The hyperfine ground state of a metal ion with 18 nuclei

A spin 1/2, S₁, has H = Σ A S₁·I (model values, MHz) with 1 × ⁵¹V (I = 7/2, A = 40), 6 × ¹⁴N (I = 1, A = 15), 1 × ³¹P (I = 1/2, A = −3), 4 × ¹⁹F (I = 1/2, A = −8) and 6 × ¹⁹F (I = 1/2, A = −24). Bound the lowest energy E₀.

Bounds are rounded outwards (lower ones down, upper ones up), term by term in the sums for δ. Errors come from the printed bounds.

E₀ is at least the sum of the minima of H's parts, and for spins a ≤ b a dot product lies between −a(b+1) and ab. Nucleus by nucleus, E₀ ≥ −40×(1/2)×(7/2 + 1) − 6×15×(1/2)×(1 + 1) − 3×(1/2)×(1/2) − 4×8×(1/2)×(1/2) − 6×24×(1/2)×(1/2) = −224.75.

Call the groups' total spins S₂ to S₆. A star of bonds has no sign problem, so by Perron–Frobenius the ground state has each at its largest size, K = 7/2 for S₂, 6×1 = 6 for S₃, 1/2 for S₄, 4×1/2 = 2 for S₅ and 6×1/2 = 3 for S₆. Lieb–Mattis gives its total spin, S = |7/2 + 6 − 1/2 − 2 − 3 − 1/2| = 7/2. The collinear state gives E₀ ≤ −(1/2)×(40×7/2 + 15×6 + 3×1/2 + 8×2 + 24×3) = −159.75, and group by group E₀ ≥ −40×(1/2)×(7/2 + 1) − 15×(1/2)×(6 + 1) − 3×(1/2)×(1/2) − 8×(1/2)×2 − 24×(1/2)×3 = −187.25.

Slice the couplings into nested layers, each with one coupling to a sum of spins S(…):
  25 S₁·S₂ ≥ −25×(1/2)×(7/2 + 1) = −56.25
  15 S₁·S(2,3) ≥ −15×(1/2)×(19/2 + 1) = −78.75
  −3 S₁·S₄ ≥ −3×(1/2)×(1/2) = −0.75
  −8 S₁·S₅ ≥ −8×(1/2)×2 = −8
  −24 S₁·S₆ ≥ −24×(1/2)×3 = −36
So E₀ ≥ −179.75.

The negative couplings give at least −44.75, and the positive ones can be treated better. For spin 1/2 and A > 0 the ground state has every group up and the central spin down, mixed with single flip-flops. Its energy is −ΣAK/2 − δ, where the secular equation reads δ = Σ A²K/(2ΣAK + 2δ − A). Here 2ΣAK = 460 and A²K = 40²×7/2 = 5600, 15²×6 = 1350. The right side falls with δ, so upper and lower bounds alternate, starting from half the largest A:
  δ ≤ 20 gives δ ≥ 5600/460 + 1350/485 ≥ 12.17 + 2.78 = 14.95
  δ ≥ 14.95 gives δ ≤ 5600/449.9 + 1350/474.9 ≤ 12.45 + 2.85 = 15.3
  δ ≤ 15.3 gives δ ≥ 5600/450.6 + 1350/475.6 ≥ 12.427 + 2.838 = 15.265
  δ ≥ 15.265 gives δ ≤ 5600/450.53 + 1350/475.53 ≤ 12.43 + 2.839 = 15.269
So E₀ ≥ −44.75 − (460/4 + 15.269) = −175.019.

From above, couple spins of sizes a and b to c (a ⊗ b → c), step by step. In a coupled state Sᵢ acts as gᵢS(X) (projection theorem), with g = 1 at first. Joining X to Y adds the energy G times the product S(X)·S(Y), where G = Σ A gᵢgⱼ over the bonds between them:
  Align S(1,4,5,6) to 6: g = 1/12 for spin 1/2, 1/3 for spin 2 and 1/2 for spin 3, inner bonds −3×0.25 − 8×1 − 24×1.5 = −44.75.
  Align S(2,3) to 19/2: g = 7/19 for spin 7/2 and 12/19 for spin 6.
  S(1,4,5,6) with S(2,3), 6 ⊗ 19/2 → 7/2: product (15.75 − 42 − 99.75)/2 = −63, G = 40×(1/12)×(7/19) + 15×(1/12)×(12/19) = 115/57, energy −2415/19.
So E₀ ≤ −44.75 − 2415/19 = −13061/76, with S = 7/2.

Diagonalizing 895 states certifies −174.30 ≤ E₀ ≤ −174.29 MHz. Measured from the upper end, and relative to the 14.54 that it gains below the collinear state, the errors are 347% for nuclei, 89% for groups, 38% for layers, 5.0% for δ and 17% for the coupled state. At total Sᶻ = 7/2, ⟨Sᶻ⟩ ≈ −0.378 for S₁, 2.889 for S₂, 5.250 for S₃, −0.389 for S₄, −1.553 for S₅ and −2.318 for S₆, which add up to it apart from rounding.